The low levels of He₄H₂⁹⁺ as a piece of the body-centred cubic lattice

Nuclei 1–6, of charges 1, 2, 2, 2, 2, 1, are fixed at (0,0,0), (1,1,1), (1,1,3), (2,2,0), (2,2,2) and (3,3,3), in units of 1/√3. An electron in ℝ³, at distances r₁, …, r₆ from them, has H = −½Δ − 1/r₁ − 2/r₂ − 2/r₃ − 2/r₄ − 2/r₅ − 1/r₆ in atomic units. Which levels lie below −5.12, and in what order?

Bounds are rounded outwards (lower ones down, upper ones up). Gaps come from the printed bounds.

The point group C₂h makes the sites within {1,6}, {2,5} and {3,4} equivalent. Its 4 symmetry sectors are named here by a function that belongs to each, about the centroid, (s) being the invariant one. The second level of (s) is called 2(s). One s orbital on each of the 6 sites spans 3×(s) and 3×(z), and the 18 p orbitals span 6×(s), 6×(z), 3×(x−y) and 3×(x²−y²).

The table gives the distances Rᵢⱼ and, from their unrounded values, the potential of the other charges Zⱼ and ⟨H⟩ (rounded up) in each nucleus's own 1s orbital.
site | to 1 | to 2 | to 3 | to 4 | to 5 | to 6 | Σ Zⱼ/Rᵢⱼ | 1s energy
1 | 0 | 1 | 1.91 | 1.63 | 2 | 3 | 5.60 | −5.31
2 | 1 | 0 | 1.15 | 1 | 1 | 2 | 7.23 | −8.89
3 | 1.91 | 1.15 | 0 | 1.91 | 1 | 1.63 | 5.91 | −7.73

By Birman–Schwinger, the levels below −(3.2)²/2 are as many as the eigenvalues above 3.2 of Σ ZᵢPᵢₙ/n, where Zᵢ is site i's charge and Pᵢₙ projects on its shell n of Sturmians (hydrogen orbitals with exponent 3.2) in the inner product of −½Δ + 5.12. Past shell N, replacing 1/n by 0 can only lower that count, and by 1/(N+1) only raise it. The larger count is finite once 10/(N+1) < 3.2, from N = 3 on. Interval arithmetic gives these numbers of levels in each sector, and of states in all:
N | (s) | (z) | (x−y) | others | states | time
2 | ≥1 | ≥0 | ≥0 | ≥0 | ≥1 | 9 ms
3 | 1–5 | 2–4 | 0–1 | 0 | 3–10 | 30 ms
4 | 1–3 | 2 | 1 | 0 | 4–6 | 50 ms
6 | 3 | 2 | 1 | 0 | 6 | 0.1 s
So exactly 6 states, not counting spin, lie below −5.12.

Moving the exponent from 3.2 until a count changes encloses each level E.
level | N=4 (0.2 s) | N=8 (0.5 s) | N=12 (6.2 s) | functions | last gap/(−E)
1(s) | [−10.05, −9.24] | [−9.879, −9.815] | [−9.864, −9.843] | 1092 | 0.2%
2(s) | [−6.89, −4.48] | [−6.20, −5.98] | [−6.141, −6.080] | 1092 | 1%
3(s) | [−5.58, −4.34] | [−5.345, −5.298] | [−5.3360, −5.3267] | 1092 | 0.2%
1(z) | [−8.22, −6.76] | [−7.89, −7.78] | [−7.858, −7.824] | 1092 | 0.4%
2(z) | [−7.74, −6.37] | [−7.40, −7.29] | [−7.373, −7.342] | 1092 | 0.4%
1(x−y) | [−5.93, −5.34] | [−5.846, −5.832] | [−5.8439, −5.8419] | 858 | 0.03%
Of 11 pairs of levels in different sectors, these columns order 7, 11 and 11. N = 12 proves 1(s) < 1(z) < 2(z) < 2(s) < 1(x−y) < 3(s).

The first excitation, to 1(z), costs between 1.98 and 2.04.

With all lengths times 0.5, N = 12 gives 1(s) in [−16.057, −16.045], 1(z) in [−10.690, −10.673], 2(z) in [−9.939, −9.927], 2(s) in [−7.0429, −7.0352], 1(x−y) in [−8.1983, −8.1971] and 3(s) in [−6.298, −6.280]. So on the way 2(s) crosses 1(x−y).